Freezing one spin at a time: a lower bound for a six-site cluster with seven bonds in the attractive Hubbard model

The six sites have one orbital each, and the seven bonds are 1–2–3–4–5–6, 1–6 and 2–4. The Hamiltonian is H = −t Σ hᵢⱼ + U Σ nᵢ↑nᵢ↓, where hᵢⱼ = Σσ (c†ᵢσ cⱼσ + h.c.) hops along a bond. Here t = 1 and U = −2, so energies are in units of t.

We bound E₀, the lowest energy of this finite lattice model with six electrons, from below using only 6×6 matrices.

Bounds are rounded outwards (lower ones down, upper ones up), unless marked “about”. Gaps and percentages come from the printed numbers.

The one-electron levels are −2.438, −1.139, −0.618, 0.820, 1.618 and 1.757, so six free electrons close a shell below a gap of 1.438. Minimizing the one-body part and the interaction separately gives about −14.39. From above, the best determinant found gives −11.5344 and a Lanczos vector of spin 0 over 400 determinants gives E₀ ≤ −11.8634, a correlation energy of 0.3290.

Every multiplet has a state with three electrons of each spin. Write H = H↑ + H↓, where H↑ has the up spins' one-body terms and half of the interaction. The down electrons don't move in H↑ (a Falicov–Kimball model), so its minimum is found by freezing them on three sites, lowering those by 1, and filling the lowest three levels. H↓ has the same minimum. There are 20 patterns, in 12 symmetry classes, and all were bounded in interval arithmetic in <0.01 s. These are the lowest eight and the highest two. A bond is cut if just one of its ends holds a frozen electron.

frozen on | equivalent patterns | bonds cut | moving electrons there | energy ≥
{1, 2, 5} | 2 | 5 | 2.00 | −6.0323
{1, 3, 5} | 1 | 6 | 2.05 | −6.0101
{1, 5, 6} | 1 | 2 | 1.89 | −6.0101
{1, 4, 6} | 2 | 5 | 1.94 | −5.9511
{1, 2, 6} | 2 | 3 | 1.87 | −5.9210
{2, 4, 6} | 1 | 6 | 1.96 | −5.8949
{1, 2, 4} | 2 | 4 | 1.83 | −5.8792
{1, 3, 6} | 2 | 4 | 1.84 | −5.8394
{2, 3, 6} | 2 | 5 | 1.70 | −5.6915
{2, 3, 4} | 1 | 2 | 1.56 | −5.6017

With {1, 2, 5} frozen, the filled levels are −3, −1.618 and −1.414, and the next is 0.618. Before rounding, the filled levels add up to the table's first energy, so E₀ ≥ 2×(−6.0323) = −12.0646. That closes 92% of the distance from −14.39 to the upper bound and leaves 61% of the correlation energy.

Nothing yet makes the frozen and the moving electrons share one density, as the two spins do at Sᶻ = 0 in any multiplet. Adding Σ wᵢ(nᵢ↑ − nᵢ↓) to H↑ and subtracting it from H↓ leaves H unchanged, and keeps the halves mirror images. A moving electron now pays wᵢ and a frozen one −wᵢ. The table gives mean densities per spin and site for the pattern above, each rounded on its own, and tuned values of w, with w₁ = 0.

equivalent sites | frozen | moving | trial state | w
1, 5 | 1 | 0.72 | 0.65 | 0
2, 4 | 1/2 | 0.46 | 0.45 | 0.08
3 | 0 | 0.28 | 0.32 | 0.1
6 | 0 | 0.36 | 0.48 | 0.12

lowest patterns now | bonds cut | filled levels' sum ≥ | Σw over the pattern | energy ≥
{1, 4, 6} | 5 | −5.7720 | 0.2 | −5.9720
{2, 4, 6} | 6 | −5.6918 | 0.28 | −5.9718
{1, 5, 6} | 2 | −5.8509 | 0.12 | −5.9709
{1, 2, 5} | 5 | −5.8896 | 0.08 | −5.9696
{1, 3, 5} | 6 | −5.8677 | 0.1 | −5.9677
{1, 2, 6} | 3 | −5.7425 | 0.2 | −5.9425

So E₀ ≥ 2×(−5.9720) = −11.9440, and the gap shrinks by 60%, to 24% of the correlation energy. For other U and electron numbers N the same steps give:

U | N | a lowest pattern at w = 0 | bonds cut | E₀ ≥ | with tuned w | E₀ ≤ (determinant)
−4 | 6 | {1, 3, 5} | 6 | −16.477 | −16.314 | −15.131
0.5 | 6 | {2, 3, 4} | 2 | −7.765 | −7.652 | −7.617
2 | 6 | {2, 3, 6} | 5 | −6.065 | −5.818 | −5.316
4 | 6 | {2, 4, 6} | 6 | −4.477 | −4.267 | −2.932
8 | 6 | {2, 4, 6} | 6 | −2.790 | −2.672 | −1.491
16 | 6 | {2, 4, 6} | 6 | −1.501 | −1.461 | −0.748
−2 | 2 | {2} | 3 | −5.574 | −5.459 | −5.322
−2 | 4 | {2, 6} | 5 | −9.187 | −9.070 | −8.674
−2 | 8 | {1, 3, 5, 6} | 4 | −12.829 | −12.663 | −12.273
−2 | 10 | {1, 2, 3, 5, 6} | 3 | −12.401 | −12.345 | −12.044